H₄³⁺ as a triangle with a tail: a lower bound from the local energy, built term by term

An electron moves around these fixed nuclei, with positions (x, y, z) in bohr:
  1: charge 1 at (0.43, 0, 0)
  2: charge 1 at (−1.65, 1.2, 0)
  3: charge 1 at (−1.65, −1.2, 0)
  4: charge 1 at (2.88, 0, 0)
E is the ground-state energy. In atomic units, without the constant repulsion between the nuclei, H = −∇²/2 + V, where V is the sum over the nuclei of −(charge)/(distance from the nucleus). Write Δ for ∇².
A variational calculation with many Gaussians gives E ≈ −1.8201 (computed). The task is to prove a lower bound without a basis set.

Terms that are alike share a coefficient, and are written as sums:
  Σ is over all the nuclei
  Σ_A is over nucleus 1
  Σ_B is over nuclei 2 and 3
  Σ_C is over nucleus 4
  Σ_K is over the pairs (1, 2) and (1, 3), 2.4 apart
  Σ_L is over the pair (2, 3), 2.4 apart
  Σ_M is over the pair (1, 4), 2.4 apart
  Σ_T is over the triple (1, 2, 3)
Inside a sum, a, b and d are the electron's distances from the first, second and third nucleus. So |∇a| = 1 and Δa = 2/a, and c = ∇a·∇b is the cosine of the angle between the directions to the two nuclei. Also r² = x² + y² + z².

The local energy of φ = exp(−S) is
  W = Hφ/φ = V + ΔS/2 − |∇S|²/2.
For any state ψ, integration by parts gives ⟨ψ|H − W|ψ⟩ = ∫|∇ψ − ψ∇φ/φ|²/2 ≥ 0, so E ≥ inf W (Barta's inequality). Here S must be finite inside the region. It may have cusps, but no kink across a surface, which would add a delta function to W. W is concave in the coefficients of S, so optimizing them is a convex problem with one constraint for each configuration, and only a few constraints are active. Adding a multiple of f to S changes W at the rate Δf/2 − ∇S·∇f. It can raise the best bound by at most its coefficient times the sum of these rates, weighted by the active constraints' Lagrange multipliers. Limits are for ε → 0⁺. Where W diverges, the constraint is that its leading coefficient is not negative, and the rates are those of that coefficient. The rates use the printed coefficients. Multipliers and optimized values are only computed. The multipliers add up to 1, apart from those where W diverges, and negligible ones are left out. “Proved” means that W ≥ the bound was verified for all configurations by interval arithmetic on boxes, with 1/r as a coordinate far away, and with each pole bounded through its coefficient. Proved bounds are rounded down, and the gaps and their percentages come from the bounds and E as printed.

Start with S = α Σ_A(a) + β Σ_B(a) + γ Σ_C(a), a product of orbitals on all the nuclei. W's poles at the nuclei must not be negative, so α ≥ 1, β ≥ 1 and γ ≥ 1. But far away all the ∇a are parallel, so |∇S|² tends to at least 16, and the best bound is only −8. S needs each cusp only near its own nucleus.

Each new term comes from a scan of simple ones, with additive constants sized from the variational calculation. Every candidate in turn is added, with all the coefficients roughly optimized, and one is picked by how close its bound comes to the computed E, with a penalty for a long formula. The other candidates shown are sampled afterwards, favouring those that gain, but leaving out any that beat it or nearly tie. Pairs of the candidates shown are tried too, though some may be skipped. A pair is kept only if it looks clearly better than those tried that include the term picked and have no tiny coefficient. The search also tries dropping a term that it added earlier, or changing any additive constant in it. These tries are reported only when they are adopted.

Round 1. About 220 candidates are tried for a term δf, including these:
  f = Σ_M(ln(a² + b²)), Δf = Σ_M(12/(a² + b²) − 4a²/(a² + b²)² − 4b²/(a² + b²)² − 8abc/(a² + b²)²).
  f = Σ_A(√(5 + a²)), Δf = Σ_A(3/√(5 + a²) − a²/((5 + a²)√(5 + a²))).
  f = ln(2 Σ_A(exp(−0.8a)) + Σ_B(exp(−0.8a)) + Σ_C(exp(−0.8a))).
  f = Σ_K(1/(a² + b²)), Δf = Σ_K(−12/(a² + b²)² + 8a²/(a² + b²)³ + 8b²/(a² + b²)³ + 16abc/(a² + b²)³).
  f = Σ_B(ln(3 + a)), Δf = Σ_B(2/(a(3 + a)) − 1/(3 + a)²).
  f = (x³ − 3xy²)/(0.5 + r²)³, Δf = −54x³/(0.5 + r²)⁴ + 162xy²/(0.5 + r²)⁴ + 48r²x³/(0.5 + r²)⁵ − 144r²xy²/(0.5 + r²)⁵.
With all the coefficients optimized again:
  f | best δ | bound
  Σ_M(ln(a² + b²)) | no gain (meaning under about 1% of what is left to gain)
  Σ_A(√(5 + a²)) | −3.6 | −2.39
  ln(2 Σ_A(exp(−0.8a)) + Σ_B(exp(−0.8a)) + Σ_C(exp(−0.8a))) | −1.7 | −1.87
  Σ_K(1/(a² + b²)) | no gain
  Σ_B(ln(3 + a)) | 10 | −5.30
  (x³ − 3xy²)/(0.5 + r²)³ | no gain
Keep ln(2 Σ_A(exp(−0.8a)) + Σ_B(exp(−0.8a)) + Σ_C(exp(−0.8a))), so that S = α Σ_A(a) + β Σ_B(a) + γ Σ_C(a) + δ ln(2 Σ_A(exp(−0.8a)) + Σ_B(exp(−0.8a)) + Σ_C(exp(−0.8a))).
With δ = −1.7, γ = 0.09, β = 0.13 and α = −0.098, E ≥ −1.876 is proved, which leaves a gap of 0.056 to the computed E.
At the optimum, the active constraints are:
  (1) (−1, 0, 0.89), 1.6 from nuclei 2 and 3: multiplier 0.56
  (2) (−1.35, 1.72, 0), 0.60 from nucleus 2: multiplier 0.36
  (3) (0.76, 0, 0), 0.33 from nucleus 1: multiplier 0.08

Round 2. About 210 candidates are tried for a term ηf, including these:
  f = x/√(5 + r²), Δf = 3r²x/((5 + r²)²√(5 + r²)) − 5x/((5 + r²)√(5 + r²)).
  f = Σ_M(ln(5 + ab)), Δf = Σ_M(2a/(b(5 + ab)) + 2b/(a(5 + ab)) + 2c/(5 + ab) − a²/(5 + ab)² − b²/(5 + ab)² − 2abc/(5 + ab)²).
  f = Σ_B(a²/(3 + a)), Δf = Σ_B(6/(3 + a) − 6a/(3 + a)² + 2a²/(3 + a)³).
  f = x/√(0.5 + r²), Δf = 3r²x/((0.5 + r²)²√(0.5 + r²)) − 5x/((0.5 + r²)√(0.5 + r²)).
The rates are left out, because not all their weighted sums are reliable.
With all the coefficients optimized again:
  f | best η | bound
  x/√(5 + r²) | 0.26 | −1.871
  Σ_M(ln(5 + ab)) | −0.28 | −1.868
  Σ_B(a²/(3 + a)) | 0.18 | −1.862
  x/√(0.5 + r²) | −0.027 | −1.874
Keep Σ_B(a²/(3 + a)), so that S = α Σ_A(a) + β Σ_B(a) + γ Σ_C(a) + δ ln(2 Σ_A(exp(−0.8a)) + Σ_B(exp(−0.8a)) + Σ_C(exp(−0.8a))) + η Σ_B(a²/(3 + a)).
With η = 0.18, δ = −1.8, γ = 0.14, β = 0.019 and α = −0.181, E ≥ −1.863 is proved, which leaves a gap of 0.043.
At the optimum, the active constraints are:
  (1) (−0.93, 0, 0.94), 1.7 from nuclei 1, 2 and 3: multiplier 0.49
  (2) (−1.2, 1.56, 0), 0.58 from nucleus 2: multiplier 0.43
  (3) (4.6, 0, 0), 1.7 from nucleus 4: multiplier 0.05
  (4) (0.61, 0, 0), 0.18 from nucleus 1: multiplier 0.03

Round 3. About 210 candidates are tried for a term ζf, including these:
  f = 1/Σ(a), for which, with m for the sum, ∇m = Σ((1)∇a), Δm = Σ(2/a) and Δf = 2|∇m|²/m³ − Δm/m².
  f = Σ_L((a − b)⁴), Δf = Σ_L(8(a − b)³/a − 8(a − b)³/b + 24(1 − c)(a − b)²).
  f = Σ_L((a − b)²/(a + b)²), Δf = Σ_L(4(a − b)/(a(a + b)²) − 4(a − b)/(b(a + b)²) + 4(1 − c)/(a + b)² − 4(a − b)²/(a(a + b)³) − 4(a − b)²/(b(a + b)³) + 12(1 + c)(a − b)²/(a + b)⁴).
  f = Σ_B(1/(2 + a²)), Δf = Σ_B(8a²/(2 + a²)³ − 6/(2 + a²)²).
  f = Σ_B(1/(5 + a²)), Δf = Σ_B(8a²/(5 + a²)³ − 6/(5 + a²)²).
  f = Σ_C(√(5 + a²)), Δf = Σ_C(3/√(5 + a²) − a²/((5 + a²)√(5 + a²))).
With all the coefficients optimized again:
  f | rates at (1), (2), (3), (4) | weighted sum | best ζ | bound
  1/Σ(a) | 0.0041, 0.0060, 0.019, −0.076 | 0.0033 | 0.55 | −1.860
  Σ_L((a − b)⁴) | 0, −51, 0, 0 | −22 | −0.00035 | −1.856
  Σ_L((a − b)²/(a + b)²) | 0.18, −0.14, 0.00088, 0.034 | 0.029 | no gain
  Σ_B(1/(2 + a²)) | 0.056, −0.17, 0.025, 0.14 | −0.040 | −0.018 | −1.861
  Σ_B(1/(5 + a²)) | −0.0080, −0.021, 0.022, 0.066 | −0.0099 | −0.075 | −1.861
  Σ_C(√(5 + a²)) | −0.12, 0.21, −0.60, 1.2 | 0.038 | 0.10 | −1.859
Keep Σ_L((a − b)⁴), so that S = α Σ_A(a) + β Σ_B(a) + γ Σ_C(a) + δ ln(2 Σ_A(exp(−0.8a)) + Σ_B(exp(−0.8a)) + Σ_C(exp(−0.8a))) + η Σ_B(a²/(3 + a)) + ζ Σ_L((a − b)⁴).
With ζ = −0.0003, η = 0.17, δ = −1.75, γ = 0.13, β = 0.027 and α = −0.144, E ≥ −1.857 is proved, which leaves a gap of 0.037.
At the optimum, the active constraints are:
  (1) (−1.22, 1.25, 0.53), 0.68 from nucleus 2: multiplier 0.66
  (2) (−1, 0, 1), 1.7 from nuclei 1, 2 and 3: multiplier 0.24
  (3) (4.4, 0, 0), 1.5 from nucleus 4: multiplier 0.06
  (4) (0.65, 0, 0), 0.22 from nucleus 1: multiplier 0.04

Round 4. About 200 candidates are tried for a term κf, including these:
  f = ln(Σ_A(exp(−a)) + Σ_B(exp(−a)) + 0.5 Σ_C(exp(−a))).
  f = z²/(5 + r²)², Δf = 2/(5 + r²)² − 28z²/(5 + r²)³ + 24r²z²/(5 + r²)⁴.
  f = ln(Σ(exp(−a))), for which, with m for the sum, ∇m = Σ((−exp(−a))∇a), Δm = Σ((1 − 2/a) exp(−a)) and Δf = Δm/m − |∇m|²/m².
  f = ln(0.7 Σ_A(exp(−0.8a)) + Σ_B(exp(−0.8a)) + Σ_C(exp(−0.8a))).
One more from the sample is left out, because its weighted sum of rates is unreliable.
With all the coefficients optimized again:
  f | rates at (1), (2), (3), (4) | weighted sum | best κ | bound
  ln(Σ_A(exp(−a)) + Σ_B(exp(−a)) + 0.5 Σ_C(exp(−a))) | −0.24, 0.28, 1.2, −2.6 | −0.12 | −0.14 | −1.851
  z²/(5 + r²)² | −0.00046, −0.034, 0.0017, 0.034 | −0.0070 | −0.14 | −1.855
  ln(Σ(exp(−a))) | −0.23, 0.28, 1.1, −2.5 | −0.12 | −0.10 | −1.852
  ln(0.7 Σ_A(exp(−0.8a)) + Σ_B(exp(−0.8a)) + Σ_C(exp(−0.8a))) | −0.18, 0.17, 0.91, −1.5 | −0.083 | −0.12 | −1.852
Keep ln(Σ_A(exp(−a)) + Σ_B(exp(−a)) + 0.5 Σ_C(exp(−a))), so that S = α Σ_A(a) + β Σ_B(a) + γ Σ_C(a) + δ ln(2 Σ_A(exp(−0.8a)) + Σ_B(exp(−0.8a)) + Σ_C(exp(−0.8a))) + η Σ_B(a²/(3 + a)) + ζ Σ_L((a − b)⁴) + κ ln(Σ_A(exp(−a)) + Σ_B(exp(−a)) + 0.5 Σ_C(exp(−a))).
With κ = −0.1, ζ = −0.0007, η = 0.15, δ = −1.534, γ = 0.12, β = 0.042 and α = −0.077, E ≥ −1.852 is proved, which leaves a gap of 0.032.
At the optimum, the active constraints are:
  (1) (−0.99, 0.31, 0.94), 1.5 from nucleus 2: multiplier 0.71
  (2) (0.8, 0, 0), 0.37 from nucleus 1: multiplier 0.11
  (3) (4, 0, 0), 1.1 from nucleus 4: multiplier 0.07
  (4) (0.71, 0, 0.74), 0.79 from nucleus 1: multiplier 0.07
  (5) (−1.85, 1.1, 0), 0.22 from nucleus 2: multiplier 0.04

Round 5. About 200 candidates are tried for a term νf, including these:
  f = ln(Σ_A(exp(−a)) + Σ_B(exp(−a)) + 1.5 Σ_C(exp(−a))).
  f = Σ_T(1/(a + b + d)).
  f = x²/√(0.5 + r²), Δf = −7x²/((0.5 + r²)√(0.5 + r²)) + 3r²x²/((0.5 + r²)²√(0.5 + r²)) + 2/√(0.5 + r²).
  f = ln(Σ_A(exp(−1.2a)) + Σ_B(exp(−1.2a)) + 2 Σ_C(exp(−1.2a))).
  f = Σ_C(√(2 + a²)), Δf = Σ_C(3/√(2 + a²) − a²/((2 + a²)√(2 + a²))).
  f = Σ_M((a − b)⁴), Δf = Σ_M(8(a − b)³/a − 8(a − b)³/b + 24(1 − c)(a − b)²).
  f = Σ_M(ab/(a + b)), Δf = Σ_M(2a/(b(a + b)) + 2b/(a(a + b)) + 2c/(a + b) − 2a(2 + c)/(a + b)² − 2b(2 + c)/(a + b)² + 4ab(1 + c)/(a + b)³).
With all the coefficients optimized again:
  f | rates at (1), (2), (3), (4), (5) | weighted sum | best ν | bound
  ln(Σ_A(exp(−a)) + Σ_B(exp(−a)) + 1.5 Σ_C(exp(−a))) | 0.24, −0.98, 0.86, 0.13, −2.6 | 0.028 | 0.41 | −1.845
  Σ_T(1/(a + b + d)) | 0.012, 0.031, 0.022, 0.042, −0.086 | 0.013 | 0.15 | −1.850
  x²/√(0.5 + r²) | 0.052, −1.7, −2.0, −0.12, −1.5 | −0.36 | −0.0052 | −1.850
  ln(Σ_A(exp(−1.2a)) + Σ_B(exp(−1.2a)) + 2 Σ_C(exp(−1.2a))) | 0.36, −1.2, 1.0, 0.17, −3.4 | 0.070 | 0.26 | −1.841
  Σ_C(√(2 + a²)) | −0.15, 1.4, −0.34, 0.54, −0.90 | 0.026 | 0.12 | −1.849
  Σ_M((a − b)⁴) | 0.18, 71, −36, 34, −13 | 7.3 | 0.00027 | −1.850
  Σ_M(ab/(a + b)) | −0.091, 0.76, −0.61, −0.12, −0.41 | −0.049 | −0.055 | −1.849
Keep ln(Σ_A(exp(−1.2a)) + Σ_B(exp(−1.2a)) + 2 Σ_C(exp(−1.2a))), so that S = α Σ_A(a) + β Σ_B(a) + γ Σ_C(a) + δ ln(2 Σ_A(exp(−0.8a)) + Σ_B(exp(−0.8a)) + Σ_C(exp(−0.8a))) + η Σ_B(a²/(3 + a)) + ζ Σ_L((a − b)⁴) + κ ln(Σ_A(exp(−a)) + Σ_B(exp(−a)) + 0.5 Σ_C(exp(−a))) + ν ln(Σ_A(exp(−1.2a)) + Σ_B(exp(−1.2a)) + 2 Σ_C(exp(−1.2a))).
With ν = 0.26, κ = −0.55, ζ = −0.0005, η = 0.15, δ = −1.385, γ = 0.14, β = 0.032 and α = −0.103, E ≥ −1.842 is proved, which leaves a gap of 0.022.

In all, S = −0.103 Σ_A(a) + 0.032 Σ_B(a) + 0.14 Σ_C(a) − 1.385 ln(2 Σ_A(exp(−0.8a)) + Σ_B(exp(−0.8a)) + Σ_C(exp(−0.8a))) + 0.15 Σ_B(a²/(3 + a)) − 0.0005 Σ_L((a − b)⁴) − 0.55 ln(Σ_A(exp(−a)) + Σ_B(exp(−a)) + 0.5 Σ_C(exp(−a))) + 0.26 ln(Σ_A(exp(−1.2a)) + Σ_B(exp(−1.2a)) + 2 Σ_C(exp(−1.2a)))
gives E ≥ −1.842. The gap is 1.2% of the binding energy, −E.